Ten strictly correlated electrons in a Gaussian cloud with a power-law core

In continuous three-dimensional space, ten electrons have a density ρ that is the sum of a part ∝ (1 + r²/4)⁻⁵, holding 6, and a part ∝ exp(−r²/9), holding 4. Pairs at distance d repel with w = 1/d. V is the least mean repulsion of any plan, a joint distribution of the 10 positions with density ρ.

Bounds on V are rounded outwards (lower ones down, upper ones up), and percentages come from the printed numbers unless stated otherwise. Each ⟨1/r⟩_k is rounded up.

A simple plan puts electron k in the k-th concentric shell of unit charge, in a random direction. By Newton's theorem it sees the inner ones as central charges, so V ≤ Σ(k − 1)⟨1/r⟩_k ≤ 1·1.23 + 2·0.947 + 3·0.772 + 4·0.638 + 5·0.525 + 6·0.423 + 7·0.336 + 8·0.264 + 9·0.192 ≤ 19.4.

Upper bounds. The mean number N(r) within r is 1, 2, … at r = 0.691, 0.945, 1.18, 1.43, 1.73, 2.12, 2.66, 3.37, 4.34. Cut ρ into 2000 thin shells of equal weight, deal them into 200 equally likely configurations, optimize each one's angles and rotate it at random. Placing electrons at N(r) = t, 1 + t, 2 + t, … for 0 < t < 1 gives V ≤ 16.5199, the zigzag t, 2 − t, 2 + t, 4 − t, 4 + t, … gives 16.4547, and annealing the deal gives 16.4442 (7 s).

Lower bounds. Suppose w ≥ g = u(r) + u(r′) + Σ_{l≤L} K_l(r, r′) P_l(cos θ) at all radii and mutual angles θ, where each kernel K_l is positive semidefinite. Summed over all pairs and self-pairs, its term is a sum of squared multipole moments, which average at least those of ρ (zero for l > 0). So V ≥ 9∫ρu + ½∬ρρK₀ − ½Σ∫ρK_l(r, r). A semidefinite program finds g in 18 radial splines, and interval arithmetic checks it everywhere, lowering it slightly where needed. Gaps to the best plan are relative to its repulsion:
L | unknowns | V ≥ | gap | time | g at r = r′ = 1.7
0 | 171 | 12.9110 | 21% | 4 s | 0.294
1 | 342 | 16.0234 | 2.6% | 6 s | 0.412 + 0.160 cos θ
2 | 513 | 16.3775 | 0.41% | 8 s | 0.446 + 0.212 cos θ + 0.060 P₂
3 | 684 | 16.4178 | 0.16% | 11 s | 0.461 + 0.238 cos θ + 0.090 P₂ + 0.020 P₃
4 | 855 | 16.4179 | 0.16% | 11 s | 0.461 + 0.238 cos θ + 0.090 P₂ + 0.020 P₃
Terms of g under 0.0005 in size are left out.

So 16.4179 ≤ V ≤ 16.4442. What follows is uncertified. In the best plan, multipole fluctuations account for 14% of the unrounded gap (l = 1), 18% (l = 2) and 13% (l = 3). The rest is any other l, w − g on the plan's pairs, and discretization.

The bound's derivative approximates the Kantorovich potential v = δV/δρ; a trap −v would balance the repulsion. The last three columns are averages over the best plan, for an electron at r and for the count within r:
r | N(r) | ρ | v − v(5.9) | r² × outward force | distance to nearest neighbour | count's variance
0.38 | 0.21 | 0.84 | 4.05 | 0.13 | 1.3 | 0.16
0.56 | 0.59 | 0.69 | 3.86 | 0.36 | 1.3 | 0.24
0.84 | 1.56 | 0.46 | 3.49 | 0.97 | 1.3 | 0.48
1.1 | 2.67 | 0.28 | 3.12 | 1.71 | 1.3 | 0.48
1.3 | 3.50 | 0.19 | 2.84 | 2.32 | 1.5 | 0.28
1.6 | 4.60 | 0.10 | 2.45 | 3.20 | 1.6 | 0.30
1.9 | 5.48 | 0.057 | 2.09 | 3.98 | 1.7 | 0.49
2.4 | 6.56 | 0.025 | 1.60 | 5.04 | 2.0 | 0.33
3 | 7.51 | 0.012 | 1.15 | 6.03 | 2.4 | 0.30
3.7 | 8.39 | 0.0064 | 0.747 | 6.86 | 2.9 | 0.57
4.9 | 9.39 | 0.0019 | 0.271 | 7.69 | 3.9 | 0.24
5.9 | 9.79 | 0.00057 | 0 | 8.06 | 4.7 | 0.17

How closely the rounded series for g follow w at r = r′ = 1.7 (rounded and not yet lowered, they can slightly exceed it):
θ | w | L = 1 | L = 2 | L = 4
15° | 2.253 | 0.567 | 0.705 | 0.788
30° | 1.136 | 0.551 | 0.667 | 0.730
45° | 0.769 | 0.525 | 0.611 | 0.648
60° | 0.588 | 0.492 | 0.545 | 0.560
75° | 0.483 | 0.453 | 0.477 | 0.480
90° | 0.416 | 0.412 | 0.416 | 0.416
105° | 0.371 | 0.371 | 0.367 | 0.370
120° | 0.340 | 0.332 | 0.333 | 0.340
150° | 0.304 | 0.273 | 0.300 | 0.305
180° | 0.294 | 0.252 | 0.294 | 0.293

Each program's dual is a relaxed pair distribution. In any plan 10 + 2⟨Σ_{i<j} P_l(cos θ)⟩ is a mean square, but these distributions need to keep it nonnegative only for l ≤ L:
l | L = 1 | L = 2 | L = 4 | plan
1 | 0.1 | 0.1 | 0.2 | 0.2
2 | −29 | 1.6 | 1.1 | 1.0
3 | 21 | −17 | 4 | 5
4 | 35 | 40 | 21 | 24
5 | −2.8 | −4 | 10 | 4
6 | −4 | 24 | 12 | 9

Some of the plan's configurations, as radii and angles from the outermost, with their repulsion before rounding:
4.3 at 0°, 3.9 at 106°, 3.8 at 104°, 1.9 at 68°, 1.8 at 111°, 1.7 at 147°, 1.2 at 39°, 1.1 at 63°, 1.1 at 119°, 0.30 at 103°: repulsion 16.6
4.7 at 0°, 3.8 at 111°, 3.2 at 97°, 2.2 at 114°, 2.0 at 68°, 1.5 at 145°, 1.3 at 42°, 0.99 at 119°, 0.94 at 58°, 0.44 at 98°: repulsion 16.6
5.2 at 0°, 3.6 at 114°, 3.0 at 96°, 2.4 at 113°, 2.1 at 69°, 1.4 at 147°, 1.4 at 39°, 0.91 at 118°, 0.88 at 58°, 0.53 at 92°: repulsion 16.5
4.8 at 0°, 4.6 at 143°, 2.7 at 90°, 2.6 at 87°, 1.7 at 66°, 1.7 at 152°, 1.2 at 27°, 1.2 at 116°, 0.66 at 94°, 0.60 at 92°: repulsion 16.4
7.0 at 0°, 3.4 at 149°, 2.7 at 96°, 2.6 at 93°, 2.1 at 68°, 1.6 at 31°, 1.3 at 149°, 0.95 at 115°, 0.71 at 74°, 0.66 at 72°: repulsion 16.2